H₅⁴⁺ as an even chain of five: a lower bound from the local energy of a combination of Slater functions

An electron moves around these fixed nuclei, with positions (x, y, z) in bohr:
  1: charge 1 at (0, 0, −3.2)
  2: charge 1 at (0, 0, −1.6)
  3: charge 1 at (0, 0, 0)
  4: charge 1 at (0, 0, 1.6)
  5: charge 1 at (0, 0, 3.2)
E is the ground-state energy. In atomic units, without the constant repulsion between the nuclei, H = −∇²/2 + V, where V is the sum over the nuclei of −(charge)/(distance from the nucleus). Write Δ for ∇².
A variational calculation with many Gaussians gives E ≈ −2.4201 (computed). The task is to prove a lower bound without a basis set.

Terms that are alike share a coefficient, and are written as sums:
  Σ is over all the nuclei
  Σ_A is over nuclei 1 and 5
  Σ_B is over nuclei 2 and 4
  Σ_C is over nucleus 3
  Σ_K is over the pairs (1, 2) and (5, 4), 1.6 apart
  Σ_L is over the pairs (2, 3) and (4, 3), 1.6 apart
Inside a sum, a is the electron's distance from the first nucleus and b from the second. So |∇a| = 1 and Δa = 2/a, and c = ∇a·∇b is the cosine of the angle between the directions to the two nuclei. Also r² = x² + y² + z².

For a positive function P, which may have cusps but no kink across a surface, the local energy of φ = P is
  W = Hφ/φ = V − ΔP/(2P).
For any state ψ, integration by parts gives ⟨ψ|H − W|ψ⟩ = ∫|∇ψ − ψ∇φ/φ|²/2 ≥ 0, so E ≥ inf W (Barta's inequality). If P is a linear combination of fixed functions, W ≥ a given bound is one linear constraint on the coefficients for each point, so the best bound comes from linear programs, and needs no integrals. Only a few constraints are active. Adding a multiple of f to P changes W at the rate ((V − W)f − Δf/2)/P. The sum of these rates, weighted by the active constraints' Lagrange multipliers, is the rate at which the best bound starts to change, so it gives the coefficient's sign. The exception is an f that outgrows P far away, as a negative coefficient would then make P negative. Limits are for ε → 0⁺. Where W diverges, the constraint is that its leading coefficient is not negative, and the rates are those of that coefficient. The rates use the printed coefficients. Multipliers and optimized values are only computed. The multipliers add up to 1, apart from those where W diverges, and negligible ones are left out. “Proved” means that P > 0 and W ≥ the bound were verified for all configurations by interval arithmetic on boxes, with 1/r as a coordinate far away, and with each pole bounded through its coefficient. Proved bounds are rounded down, and the gaps and their percentages come from the bounds and E as printed.

Far away, W tends to −k²/2 if P falls off as exp(−kr), so the bound can only approach E if k ≤ √(−2E) ≈ 2.20. Start with equal orbitals on all the nuclei, P = Σ(exp(−2a)). At a nucleus, W has a pole with coefficient 2/P minus the charge. For one nucleus of each kind:
  nucleus 1: P ≈ 1.042, coefficient 0.919
  nucleus 2: P ≈ 1.083, coefficient 0.847
  nucleus 3: P ≈ 1.085, coefficient 0.843
No pole is negative, and E ≥ −3.16 is proved, which leaves a gap of 0.74 to the computed E. W is lowest at (0, 0, 0.8), 0.80 from nuclei 3 and 4, which is constraint (1).

Each new term comes from a scan of simple ones, with exponents and constants sized from the variational calculation. Every candidate in turn is added, with all the coefficients roughly optimized, and is set aside if that fails or makes them very large. One of the rest is picked by how close its bound comes to the computed E, with a penalty for a long formula. The other candidates shown are sampled afterwards, favouring those that gain, but leaving out any that beat it or nearly tie. Pairs of the candidates shown are tried too, though some may be skipped. A pair is kept only if it looks clearly better than those tried that include the term picked and have no tiny coefficient. The search also tries dropping a term that it added earlier. These tries are reported only when they are adopted.

Round 1. About 90 candidates are tried for a term βf, including these:
  f = Σ_L(ab exp(−1.5a − 1.5b)), Δf = Σ_L((2a/b + 2b/a − 6a − 6b + 2c + 4.5ab − 3ac − 3bc + 4.5abc) exp(−1.5a − 1.5b)).
  f = exp(−2√(1 + r²)), Δf = (4r²/(1 + r²) + 2r²/((1 + r²)√(1 + r²)) − 6/√(1 + r²)) exp(−2√(1 + r²)).
  f = Σ_L(ab exp(−3a − 3b)), Δf = Σ_L((2a/b + 2b/a − 6a(2 + c) − 6b(2 + c) + 2c + 18ab(1 + c)) exp(−3a − 3b)).
  f = z² exp(−2√(1 + r²))/(1 + r²), Δf = (2/(1 + r²) − 14z²/((1 + r²)√(1 + r²)) − 14z²/(1 + r²)² + 4r²z²/(1 + r²)² + 10r²z²/((1 + r²)²√(1 + r²)) + 8r²z²/(1 + r²)³) exp(−2√(1 + r²)).
  f = Σ_C(exp(−2a)/(1 + a)), Δf = Σ_C((−4/(a(1 + a)) + 4/(1 + a) − 2/(a(1 + a)²) + 4/(1 + a)² + 2/(1 + a)³) exp(−2a)).
  f = exp(−2√(3 + r²)), Δf = (4r²/(3 + r²) + 2r²/((3 + r²)√(3 + r²)) − 6/√(3 + r²)) exp(−2√(3 + r²)).
With all the coefficients optimized again:
  f | rate at (1) | best β | bound
  Σ_L(ab exp(−1.5a − 1.5b)) | 0.25 | 1.3 | −2.88
  exp(−2√(1 + r²)) | 0.15 | 3.1 | −2.94
  Σ_L(ab exp(−3a − 3b)) | 0.067 | 1.9 | −3.09
  z² exp(−2√(1 + r²))/(1 + r²) | 0.32 | 0.47 | −3.03
  Σ_C(exp(−2a)/(1 + a)) | −0.18 | −0.46 | −3.06
  exp(−2√(3 + r²)) | 0.036 | 9.3 | −2.94
Keep Σ_L(ab exp(−1.5a − 1.5b)), so that P = Σ(exp(−2a)) + β Σ_L(ab exp(−1.5a − 1.5b)).
With β = 1.3, E ≥ −2.89 is proved, which leaves a gap of 0.47.
At the optimum, the active constraints are:
  (1) (2.8, 0, 0), 2.8 from nucleus 3: multiplier 0.78
  (2) (0, 0, 0.8), 0.80 from nuclei 3 and 4: multiplier 0.22

Round 2. About 90 candidates are tried for a term γf, including these:
  f = Σ_K((a + b) exp(−a − b)), Δf = Σ_K((2/a + 2/b − 8 − 2a/b − 2b/a + 2a + 2b − 4c + 2ac + 2bc) exp(−a − b)). It outgrows P far away, so γ ≥ 0.
  f = Σ_L(exp(−2b)/(3 + a)), Δf = Σ_L((−4/(b(3 + a)) + 4/(3 + a) − 2/(a(3 + a)²) + 4c/(3 + a)² + 2/(3 + a)³) exp(−2b)).
  f = Σ_K((b² − a²) exp(−6b)), Δf = Σ_K((12a²/b − 36b − 36a² + 24ac + 36b²) exp(−6b)).
  f = Σ_A(a³ exp(−2a)), Δf = Σ_A((12a − 16a² + 4a³) exp(−2a)). It outgrows P far away, so γ ≥ 0.
  f = Σ_C(exp(−3a)), Δf = Σ_C((9 − 6/a) exp(−3a)).
  f = exp(−2√(3 + r²)).
  f = Σ_L((a² − b²) exp(−6a)), Δf = Σ_L((−36a + 12b²/a + 36a² − 36b² + 24bc) exp(−6a)).
With all the coefficients optimized again:
  f | rates at (1), (2) | weighted sum | best γ | bound
  Σ_K((a + b) exp(−a − b)) | 0.40, −0.11 | 0.29 | 0.69 | −2.78
  Σ_L(exp(−2b)/(3 + a)) | −0.013, 0.022 | −0.0053 | no gain (meaning under about 1% of what is left to gain)
  Σ_K((b² − a²) exp(−6b)) | 0.000081, 0.61 | 0.13 | 0.058 | −2.87
  Σ_A(a³ exp(−2a)) | 3.0, −0.14 | 2.3 | no gain
  Σ_C(exp(−3a)) | −0.045, −0.25 | −0.090 | −0.25 | −2.87
  exp(−2√(3 + r²)) | 0.092, 0.018 | 0.076 | 1.3 | −2.87
  Σ_L((a² − b²) exp(−6a)) | −0.000022, 0.31 | 0.068 | no gain
Keep Σ_K((a + b) exp(−a − b)), so that P = Σ(exp(−2a)) + β Σ_L(ab exp(−1.5a − 1.5b)) + γ Σ_K((a + b) exp(−a − b)).
With γ = 0.7 and β = 2.8, E ≥ −2.78 is proved, which leaves a gap of 0.36.
At the optimum, the active constraints are:
  (1) (2.5, 0, 0), 2.5 from nucleus 3: multiplier 0.59
  (2) (0, 0, 0.53), 0.53 from nucleus 3: multiplier 0.41

Round 3. About 90 candidates are tried for a term δf, including these:
  f = exp(−2√(1 + r²)).
  f = Σ_K(exp(−a − b)), Δf = Σ_K((−2/a − 2/b + 2 + 2c) exp(−a − b)).
  f = Σ_L(exp(−a − b)), Δf = Σ_L((−2/a − 2/b + 2 + 2c) exp(−a − b)).
  f = exp(−2√(3 + r²)).
With all the coefficients optimized again:
  f | rates at (1), (2) | weighted sum | best δ | bound
  exp(−2√(1 + r²)) | 0.039, 0.12 | 0.072 | 0.41 | −2.76
  Σ_K(exp(−a − b)) | −0.0081, −0.067 | −0.032 | no gain
  Σ_L(exp(−a − b)) | 0.027, 0.37 | 0.17 | 1.9 | −2.71
  exp(−2√(3 + r²)) | 0.043, 0.0098 | 0.029 | 1.2 | −2.74
Keep Σ_L(exp(−a − b)), so that P = Σ(exp(−2a)) + β Σ_L(ab exp(−1.5a − 1.5b)) + γ Σ_K((a + b) exp(−a − b)) + δ Σ_L(exp(−a − b)).
With δ = 2, γ = 2 and β = 2.6, E ≥ −2.71 is proved, which leaves a gap of 0.29.
At the optimum, the active constraints are:
  (1) (1.8, 0, 0), 1.8 from nucleus 3: multiplier 0.983
  (2) (0, 0, 2.1), 0.50 from nucleus 4: multiplier 0.01
  (3) (0, 0, 0.05), 0.050 from nucleus 3: multiplier 0.007

Round 4. So far k = 2. Try other values in P = Σ(exp(−ka)) + β Σ_L(ab exp(−1.5a − 1.5b)) + γ Σ_K((a + b) exp(−0.5ka − 0.5kb)) + δ Σ_L(exp(−0.5ka − 0.5kb)), optimizing the coefficients for each:
  k = 1.5: −2.704
  k = 1.7: −2.719
  k = 1.9: −2.722
  k = 2: −2.707
  k = 2.2: −2.889
Keep k = 1.5, so that P = Σ(exp(−1.5a)) + β Σ_L(ab exp(−1.5a − 1.5b)) + γ Σ_K((a + b) exp(−0.75a − 0.75b)) + δ Σ_L(exp(−0.75a − 0.75b)).
With δ = 0.42, γ = 0 and β = 0.8, E ≥ −2.71 is proved, which leaves a gap of 0.29.

Round 5. About 90 candidates are tried for a term ηf, including these:
  f = z² exp(−3√(1 + r²)), Δf = (2 + 9r²z²/(1 + r²) + 3r²z²/((1 + r²)√(1 + r²)) − 21z²/√(1 + r²)) exp(−3√(1 + r²)).
  f = Σ_B(a² exp(−1.5a)), Δf = Σ_B((6 − 9a + 2.25a²) exp(−1.5a)). It outgrows P far away, so η ≥ 0.
  f = Σ_B(a exp(−6a)), Δf = Σ_B((2/a − 24 + 36a) exp(−6a)).
  f = Σ_K(exp(−1.5a − 0.75b)), Δf = Σ_K((−3/a − 1.5/b + 2.8125 + 2.25c) exp(−1.5a − 0.75b)).
  f = Σ_C(exp(−3a)).
  f = Σ_K(ab exp(−3a − 3b)), Δf = Σ_K((2a/b + 2b/a − 6a(2 + c) − 6b(2 + c) + 2c + 18ab(1 + c)) exp(−3a − 3b)).
  f = Σ_L(exp(−0.75a − 0.75b)/(a + b)), Δf = Σ_L((−1.5/(a(a + b)) − 1.5/(b(a + b)) + 1.125(1 + c)/(a + b) − 2/(a(a + b)²) − 2/(b(a + b)²) + 3(1 + c)/(a + b)² + 4(1 + c)/(a + b)³) exp(−0.75a − 0.75b)).
With all the coefficients optimized again:
  f | best η | bound
  z² exp(−3√(1 + r²)) | 3.0 | −2.682
  Σ_B(a² exp(−1.5a)) | 0.053 | −2.654
  Σ_B(a exp(−6a)) | −0.67 | −2.684
  Σ_K(exp(−1.5a − 0.75b)) | 1.0 | −2.568
  Σ_C(exp(−3a)) | 0.11 | −2.695
  Σ_K(ab exp(−3a − 3b)) | 9.8 | −2.558
  Σ_L(exp(−0.75a − 0.75b)/(a + b)) | 0.93 | −2.628
Keep Σ_K(ab exp(−3a − 3b)), so that P = Σ(exp(−1.5a)) + β Σ_L(ab exp(−1.5a − 1.5b)) + γ Σ_K((a + b) exp(−0.75a − 0.75b)) + δ Σ_L(exp(−0.75a − 0.75b)) + η Σ_K(ab exp(−3a − 3b)).
With η = 10, δ = 1.6, γ = 0 and β = −0.1, E ≥ −2.563 is proved, which leaves a gap of 0.14.

So far, P = Σ(exp(−1.5a)) − 0.1 Σ_L(ab exp(−1.5a − 1.5b)) + 1.6 Σ_L(exp(−0.75a − 0.75b)) + 10 Σ_K(ab exp(−3a − 3b))
gives E ≥ −2.563. The gap is 5.9% of the binding energy, −E.

The search went further. Those steps are left out, as each gained little or was not proved, but they did lead to a better bound. The best one proved is E ≥ −2.549, which leaves a gap of 0.13, and comes from
  P = Σ(exp(−1.5a)) + 1.3 Σ_L(exp(−0.75a − 0.75b)) + 10 Σ_K(ab exp(−3a − 3b)) + 0.3 Σ_L(exp(−0.75a − 1.5b)).